Ground-state bootstrap of an anharmonic well in a magnetic field

A spinless particle of unit mass and charge moves in ℝ², with ħ = 1, in a uniform field B = 1 across the plane. H = ½(p − A)² + V, with A = ½B(−y, x) and
  V = 0.5(x² + y²) − 0.5(x² + y²)² + 0.25(x² + y²)³ − 3x − 0.25x².
Bound the ground energy E₀ on both sides.

Bounds, including those on V and trial energies, are rounded outwards (lower ones down, upper ones up). Widths, growth factors and percentages come from the printed numbers, and keep two significant digits.

Expanded,
  H = 0.5p_x² + 0.5p_y² − 0.5xp_y + 0.5yp_x + 0.25x⁶ + 0.75x⁴y² + 0.75x²y⁴ + 0.25y⁶ − 0.5x⁴ − x²y² − 0.5y⁴ + 0.375x² + 0.625y² − 3x.
Means are averaged over the symmetry y → −y with complex conjugation. The equations of motion are
  i[H, x] = p_x + 0.5y
  i[H, y] = p_y − 0.5x
  i[H, p_x] = 0.5p_y − 1.5x⁵ − 3x³y² − 1.5xy⁴ + 2x³ + 2xy² − 0.75x + 3
  i[H, p_y] = −0.5p_x − 1.5x⁴y − 3x²y³ − 1.5y⁵ + 2x²y + 2y³ − 1.25y
and stationarity gives
  O = y: ⟨p_y⟩ − 0.5⟨x⟩ = 0
  O = p_x: 0.5⟨p_y⟩ − 1.5⟨x⁵⟩ − 3⟨x³y²⟩ − 1.5⟨xy⁴⟩ + 2⟨x³⟩ + 2⟨xy²⟩ − 0.75⟨x⟩ + 3 = 0
  O = xy: ⟨xp_y⟩ + ⟨yp_x⟩ − 0.5⟨x²⟩ + 0.5⟨y²⟩ = 0
  O = xp_x: ⟨p_x²⟩ + 0.5⟨xp_y⟩ + 0.5⟨yp_x⟩ − 1.5⟨x⁶⟩ − 3⟨x⁴y²⟩ − 1.5⟨x²y⁴⟩ + 2⟨x⁴⟩ + 2⟨x²y²⟩ − 0.75⟨x²⟩ + 3⟨x⟩ = 0
  O = yp_y: ⟨p_y²⟩ − 0.5⟨xp_y⟩ − 0.5⟨yp_x⟩ − 1.5⟨x⁴y²⟩ − 3⟨x²y⁴⟩ − 1.5⟨y⁶⟩ + 2⟨x²y²⟩ + 2⟨y⁴⟩ − 1.25⟨y²⟩ = 0
No operator lowers the ground energy, so ⟨O†[H, O]⟩ ≥ 0:
  O = x − iy: −⟨xp_y⟩ + ⟨yp_x⟩ + 0.5⟨x²⟩ + 0.5⟨y²⟩ + 1 ≥ 0
  O = p_x + ip_y: −0.5⟨p_x²⟩ − 0.5⟨p_y²⟩ + 1.5⟨x⁵p_y⟩ − 1.5⟨x⁴yp_x⟩ + 3⟨x³y²p_y⟩ − 3⟨x²y³p_x⟩ + 1.5⟨xy⁴p_y⟩ − 1.5⟨y⁵p_x⟩ − 2⟨x³p_y⟩ + 2⟨x²yp_x⟩ − 2⟨xy²p_y⟩ + 2⟨y³p_x⟩ + 0.75⟨xp_y⟩ − 1.25⟨yp_x⟩ − 3⟨p_y⟩ + 4.5⟨x⁴⟩ + 9⟨x²y²⟩ + 4.5⟨y⁴⟩ − 4⟨x²⟩ − 4⟨y²⟩ + 1 ≥ 0
  O = p_x − ip_y: 0.5⟨p_x²⟩ + 0.5⟨p_y²⟩ − 1.5⟨x⁵p_y⟩ + 1.5⟨x⁴yp_x⟩ − 3⟨x³y²p_y⟩ + 3⟨x²y³p_x⟩ − 1.5⟨xy⁴p_y⟩ + 1.5⟨y⁵p_x⟩ + 2⟨x³p_y⟩ − 2⟨x²yp_x⟩ + 2⟨xy²p_y⟩ − 2⟨y³p_x⟩ − 0.75⟨xp_y⟩ + 1.25⟨yp_x⟩ + 3⟨p_y⟩ + 4.5⟨x⁴⟩ + 9⟨x²y²⟩ + 4.5⟨y⁴⟩ − 4⟨x²⟩ − 4⟨y²⟩ + 1 ≥ 0
  O = p_x − ix: −⟨p_x²⟩ + 0.5⟨xp_y⟩ − 0.5⟨yp_x⟩ − 1.5⟨x⁶⟩ − 3⟨x⁴y²⟩ − 1.5⟨x²y⁴⟩ + 5.75⟨x⁴⟩ + 6.5⟨x²y²⟩ + 0.75⟨y⁴⟩ − 3.75⟨x²⟩ − ⟨y²⟩ + 3⟨x⟩ + 0.875 ≥ 0
  O = p_y − iy: −⟨p_y²⟩ + 0.5⟨xp_y⟩ − 0.5⟨yp_x⟩ − 1.5⟨x⁴y²⟩ − 3⟨x²y⁴⟩ − 1.5⟨y⁶⟩ + 0.75⟨x⁴⟩ + 6.5⟨x²y²⟩ + 5.75⟨y⁴⟩ − ⟨x²⟩ − 4.25⟨y²⟩ + 1.125 ≥ 0
Products of x and p are Weyl-ordered.

The lowest Landau level and V ≥ −3.751, which a sum of squares proves, give E₀ ≥ −3.251.

By themselves, squares O†O with O above weight 3 add nothing, since their leading terms can't cancel. They count in the rows that impose both ⟨O†O⟩ ≥ 0 and ⟨O†[H, O]⟩ ≥ 0. The weights are 1 for x and y and 3 for each momentum. The table has the least and greatest ⟨H⟩ that the constraints allow, for all O up to a weight, from exactly checked semidefinite duals. The width between them is relative to E₀ − min V ≈ 2.72.

constraints | free moments | lower | upper | width | seconds
squares only | 27 | −1.130 | none | — | 0.03
both, weight 3 | 27 | −1.130 | −0.34 | 0.29 | 0.08
both, weight 4 | 48 | −1.0343 | −1.0210 | 0.0049 | 0.2
both, weight 5 | 76 | −1.029970 | −1.02951 | 1.7×10⁻⁴ | 1
both, weight 6 | 106 | −1.0299099 | −1.0299051 | 1.8×10⁻⁶ | 4

A trial state with 46 oscillator states a mode gives E₀ ≤ −1.0299085. With constraints left out at weight 4, each bound's distance from the opposite end of the best interval, [−1.0299099, −1.0299085], grows by the factor in brackets:

restriction | lower | upper
momenta appear in no product | −1.056 (×5.9) | −0.41 (×70)
no O above weight 3 mixes variables | −1.061 (×7.1) | −0.87 (×18)
⟨O†[H, O]⟩ ≥ 0 only to weight 3, stationarity kept | −1.0349 (×1.1) | −1.007 (×2.6)
⟨O†O⟩ only to weight 3 | −1.108 (×18) | −0.76 (×30)

With ⟨H⟩ at most the trial state's energy, the constraints bound other means, beside uncertified values.

mean of | certified at weight 4 | an optimum with squares only
L = xp_y − yp_x | [0.5456, 0.5530] | 0.54
x² + y² | [1.5045, 1.5141] | 1.48
x | [1.0327, 1.0386] | 1.02
x² − y² | [0.9754, 0.9844] | 0.94
(x² + y²)² | [3.015, 3.033] | 3.09

The trial states (x + iy)ᵐ exp(−(x² + y²)/4v) have energies
  m = 0: 0.25/v + v − 4v² + 12v³ ≤ 1.084 at v = 0.33
  m = 1: 0.5/v − 0.5 + 2v − 12v² + 48v³ ≤ 1.959 at v = 0.28
At B = 0, weight 4 and a trial state put the ground energy in [−1.0869, −1.0818], so the diamagnetic shift is in [0.05189, 0.05700]. Keeping the zero-field state adds B²⟨x² + y²⟩/8 ≈ 0.188, which is 230% above the shift's upper bound. In other fields, at weight 4:

B | E₀ | ⟨xp_y − yp_x⟩
0.5 | [−1.074, −1.059] | [0.2685, 0.2747]
1.5 | [−0.971, −0.958] | [0.8339, 0.8427]
2 | [−0.886, −0.874] | [1.1368, 1.1461]